A particle in a polyiamond of 28 triangles

·· ▲A ▼B ▲C ▼D ▲E ▼F ▲G ··
·· ·· ▲H ▼I ▲J ▼K ▲L ▼M ▲N
▼O ▲P ▼Q ▲R ▼S ▲T ▼U ▲V ··
▲W ▼X ▲Y ▼Z ▲a ▼b ·· ·· ··

These equilateral triangles of side 1 are joined along their common edges. Bound the lowest eigenvalue λ₁ of the continuum −∇² with hard walls. Is the uncorrected Crouzeix–Raviart level a lower bound?

Bounds are rounded outwards (lower ones down, upper ones up), and the tabulated levels μ are rounded down. Gaps and percentages come from the printed numbers.

The area is 7√3, so Faber–Krahn gives λ₁ ≥ 1.498. Along the three lattice directions, chord lengths ℓ are at most (4, 4, 4) in C, I, J, S and T; (4, 4, 3) in D, E, H, K, L, Q, R, U and b; (4, 3, 3) in Z and a. Each chord costs at least π²/ℓ², |∇ψ|² is 2/3 of the three squared derivatives' sum, and no triangle, listed or not, has a smaller Σ1/ℓ² than the first, so λ₁ ≥ (2π²/3)(1/16 + 1/16 + 1/16) ≥ 1.233.

Crouzeix–Raviart functions are linear on each triangle and match only at edge midpoints. Their lowest level μ obeys μu = 16u − 4s, where s sums u over the other edges of an edge's two triangles. By Collatz–Wielandt, the largest s/u for any positive u on the 33 inner edges bounds μ from below:

edge | u | s | s/u ≤
AB | 7 | 23 | 3.286
BC | 23 | 7 + 29 + 46 = 82 | 3.566
CD | 29 | 23 + 46 + 33 = 102 | 3.518
CI | 46 | 23 + 29 + 43 + 69 = 164 | 3.566
DE | 33 | 29 + 30 + 58 = 117 | 3.546
EF | 30 | 33 + 58 + 15 = 106 | 3.534
EK | 58 | 33 + 30 + 77 + 67 = 207 | 3.569
FG | 15 | 30 + 23 = 53 | 3.534
GM | 23 | 15 + 47 + 20 = 82 | 3.566
HI | 43 | 46 + 39 + 69 = 154 | 3.582
HQ | 39 | 43 + 39 + 57 = 139 | 3.565
IJ | 69 | 46 + 43 + 77 + 81 = 247 | 3.580
JK | 77 | 58 + 69 + 81 + 67 = 275 | 3.572
JS | 81 | 69 + 77 + 73 + 71 = 290 | 3.581
KL | 67 | 58 + 77 + 47 + 57 = 239 | 3.568
LM | 47 | 23 + 67 + 57 + 20 = 167 | 3.554
LU | 57 | 67 + 47 + 57 + 32 = 203 | 3.562
MN | 20 | 23 + 47 = 70 | 3.500
OP | 18 | 39 + 25 = 64 | 3.556
PQ | 39 | 39 + 18 + 25 + 57 = 139 | 3.565
PX | 25 | 18 + 39 + 13 + 19 = 89 | 3.560
QR | 57 | 39 + 39 + 73 + 52 = 203 | 3.562
RS | 73 | 81 + 57 + 52 + 71 = 261 | 3.576
RZ | 52 | 57 + 73 + 28 + 28 = 186 | 3.577
ST | 71 | 81 + 73 + 57 + 42 = 253 | 3.564
TU | 57 | 57 + 71 + 42 + 32 = 202 | 3.544
Tb | 42 | 71 + 57 + 20 = 148 | 3.524
UV | 32 | 57 + 57 = 114 | 3.563
WX | 13 | 25 + 19 = 44 | 3.385
XY | 19 | 25 + 13 + 28 = 66 | 3.474
YZ | 28 | 52 + 19 + 28 = 99 | 3.536
Za | 28 | 52 + 28 + 20 = 100 | 3.572
ab | 20 | 42 + 28 = 70 | 3.500

So μ ≥ 16 − 4×154/43 = 72/43, from HI. Liu's bound 1/λ₁ ≤ 1/μ + (0.1893h)² allows for what such functions miss on triangles of side h. With h = 1 it gives λ₁ ≥ 1.579. From above, take a continuous piecewise linear ψ with these values on the lattice with h = 1/2, where dots lie on the wall:

         ·   ·   ·   ·   ·   ·   ·
       ·   1   3   7   8   7   4   ·
     ·   ·   ·  10  14  14  10   5   ·
           ·  10  17  19  15   8   2   ·
 ·   ·   ·   9  17  20  18  11   ·   ·   ·
   ·   2   8  14  18  17  11   4   ·
     ·   5  10  13  13   9   ·   ·   ·
   ·   2   4   7   7   6   ·
 ·   ·   ·   ·   ·   ·   ·

With Σψ² = 4775 and Σψψ′ = 12528 over neighbouring pairs, λ₁ ≤ 32(14325 − 12528)/(14325 + 12528) ≤ 2.142. On finer meshes, the same two methods give:

h | edges | μ | lower | upper | gap/upper | time
1/2 | 150 | 1.897 | 1.865 | 2.132 | 13% | 20 ms
1/4 | 636 | 1.9551 | 1.9465 | 2.0377 | 4.5% | 30 ms
1/8 | 2616 | 1.9768 | 1.9746 | 2.0076 | 1.6% | 70 ms
1/16 | 10608 | 1.98527 | 1.9847 | 1.9972 | 0.63% | 0.7 s (also bounding λ₂ to λ₅)

Given λ₂ ≥ 3.92 from the last mesh, Lehmann–Goerisch with 2321 quartic functions narrows this to 1.990849 ≤ λ₁ ≤ 1.990902.

At h = 1, μ ≈ 1.745. With λ₁ ≈ 1.9909, and from h = 1 to 1/16, μ/λ₁ − 1 is −12%, −4.7%, −1.8%, −0.71% and −0.28%. So μ isn't seen to exceed λ₁ on these meshes, though only Liu's term guarantees a bound. That term accounts for 25% of the slack at h = 1/2 and 9.2% at 1/16.